Band minimum with Rashba spin–orbit coupling, in a rectangular lattice with plane group p2mg

A spin-½ particle in the infinite plane has H = p² + 1.5 p₁σy − 1.5 p₂σx + V, where p₁ and p₂ are the components of −i∇ along ∇x and across it (on the side of ∇y), and

V = C₁ − 0.6 C₂ − 0.6 C₃
C₁ = cos y
C₂ = sin x sin y
C₃ = cos 2y

The coordinates are the phases bᵢ·r of the cell's reciprocal basis, so ∇² = ∂x² + 1.5∂y², with energies in units of ħ²b₁²/2m. Reciprocal vectors G = (h, j) have integer entries, and |G|² = h² + 1.5j². Bound its least energy E₁ over all Bloch vectors.

Bounds are rounded outwards (lower ones down, upper ones up), and squared distances are rounded up. Percentages come from the printed numbers.

Term by term V ≥ −(1×1 + 0.6×1 + 0.6×1) = −2.2, and subdividing the cell proves V ≥ v = −1.66. First bound E₀, the least energy of p² + V, whose eigenfunction is positive and so fully symmetric.

function | t = p² | mean square
f₁ = 1 | 0 | 1
f₂ = cos y | 1.5 | 1/2
f₃ = sin x sin y | 2.5 | 1/4
f₄ = cos 2y | 6 | 1/2
f₅ = sin x sin 2y | 7 | 1/4
f₆ = cos 3y | 13.5 | 1/2

C₁f₁ = f₂
C₂f₁ = f₃
C₃f₁ = f₄
Vf₁ = f₂ − 0.6 f₃ − 0.6 f₄
C₁f₂ = (1/2) f₁ + (1/2) f₄
C₂f₂ = (1/2) f₅
C₃f₂ = (1/2) f₂ + (1/2) f₆
Vf₂ = 0.5 f₁ − 0.3 f₂ + 0.5 f₄ − 0.3 f₅ − 0.3 f₆

Orthogonal to f₁ and f₂, p² + V ≥ t + v ≥ 2.5 − 1.66 = 0.84. So E = −0.461 is a lower bound if the Schur complement of p² + V − E on f₁ and f₂ is nonnegative. Each other function lowers that by at most the product of its couplings over t + v − E, which leaves [[a, b], [b, c]], with
a = 0.461 − 0.09/1.301 − 0.18/4.801 ≥ 0.3543
c = 0.8305 − 0.125/4.801 − 0.0225/5.801 − 0.045/12.301 ≥ 0.7969
|b| = |0.5 + 0.15/4.801| ≤ 0.5313
As a > 0 and ac ≥ b², E₀ ≥ −0.461. From above, f₁ + u f₂ has energy (u + 0.6 u²)/(1 + 0.5 u²), and u = −0.65 gives E₀ ≤ −0.327. More functions give −0.4074 ≤ E₀ ≤ −0.4073.

Without V the least energy is min [p² − 1.5 |p|] = −0.5625, so E₁ ≥ −2.223. Multiplying the minimizing spinor plane wave by that eigenfunction gives E₁ ≤ E₀ − 0.5625 ≤ −0.969. Completing squares, H = (p₁ + 0.75σy)² + (p₂ − 0.75σx)² − 1.125 + V. A gauge field, even a matrix one, can't bring the kinetic energy below that of the spinor's modulus, so this diamagnetic inequality gives E₁ ≥ E₀ − 1.125 ≥ −1.533. Or give a share s of p² to the spin terms and the rest to V, and add the two parts' least energies. These rows include the best of s = 0.1, 0.2, …, 0.9:

s | spin part ≥ | lattice part ≥ | E₁ ≥
0.5 | −1.125 | −0.666 | −1.791
0.7 | −0.804 | −0.849 | −1.653
0.9 | −0.625 | −1.154 | −1.779

V's symmetries, with the spin turned to match, and time reversal leave 1/4 of the zone, a quadrilateral with corners Γ = (0, 0), X = (1/2, 0), Y = (0, 1/2) and S = (1/2, 1/2). Keep 142 spinor waves, and use H ≥ p² − 1.5 |p| − 1.66 on the rest, with |p| ≥ |G| − max |k|, in a Schur complement at energy 0.7, to get a lower matrix. Cut the domain into cells, and let μ be the lower matrix's least eigenvalue at k, which is at most the lowest band there. For any point c, μ − |k − c|² is concave in k, so its least value at the corners bounds the whole cell. With rounded entries, eight triangles give E₁ ≥ −1.241:

corners | μ there | c | squared distance to c | least difference
Γ, Y, (1/4, 1/4) | −1.106, −1.112, −1.208 | (0.14, 0.25) | 0.114, 0.114, 0.013 | −1.226
Γ, X, (1/4, 1/4) | −1.106, −1.190, −1.208 | (0.33, 0.12) | 0.131, 0.051, 0.032 | −1.241
(1/4, 1/4), Y, (1/4, 1/2) | −1.208, −1.112, −1.215 | (0.25, 0.38) | 0.026, 0.085, 0.022 | −1.237
(1/4, 1/4), (1/4, 1/2), (3/8, 3/8) | −1.208, −1.215, −1.225 | (0.27, 0.38) | 0.026, 0.022, 0.012 | −1.237
(1/4, 1/4), X, (1/2, 1/4) | −1.208, −1.190, −1.203 | (0.37, 0.14) | 0.033, 0.047, 0.036 | −1.241
(1/4, 1/4), (1/2, 1/4), (3/8, 3/8) | −1.208, −1.203, −1.225 | (0.37, 0.32) | 0.022, 0.025, 0.005 | −1.230
(3/8, 3/8), (1/4, 1/2), S | −1.225, −1.215, −1.216 | (0.38, 0.45) | 0.009, 0.021, 0.019 | −1.236
(3/8, 3/8), (1/2, 1/4), S | −1.225, −1.203, −1.216 | (0.47, 0.39) | 0.010, 0.031, 0.020 | −1.236

Ritz's value at (3/8, 1/2), found by the bisection below, gives E₁ ≤ −1.227603. The slack is the distance to the best upper bound, as a share of E₀ − E₁ ≈ 0.820. Now bisect the worst cell repeatedly, each half keeping its parent's bound if that is better. Here the corner values and distances aren't rounded.

method | E₁ ≥ | slack | time
diamagnetic | −1.533 | 37% | –
sharing, s = 0.7 | −1.653 | 52% | –
two triangles | −1.325 | 12% | 38 ms
eight triangles | −1.240 | 1.5% | 0.2 s
30 triangles | −1.22853 | 0.11% | 0.97 s
120 triangles | −1.227652 | 0.0060% | 4.0 s

So −1.227652 ≤ E₁ ≤ −1.227603. At Γ the band is at least −1.106, so the minimum isn't there. The spin terms gain between 1.45 and 1.46 times what they do without V. At other couplings:

spin–orbit terms times | E₀ − E₁ | without V | a near-best k
0.5 | [0.216, 0.218] | 0.141 | (0.34, 0.16)
1 | [0.820, 0.821] | 0.563 | (0.38, 0.50)
1.5 | [1.662, 1.664] | 1.266 | (0.06, 0.50)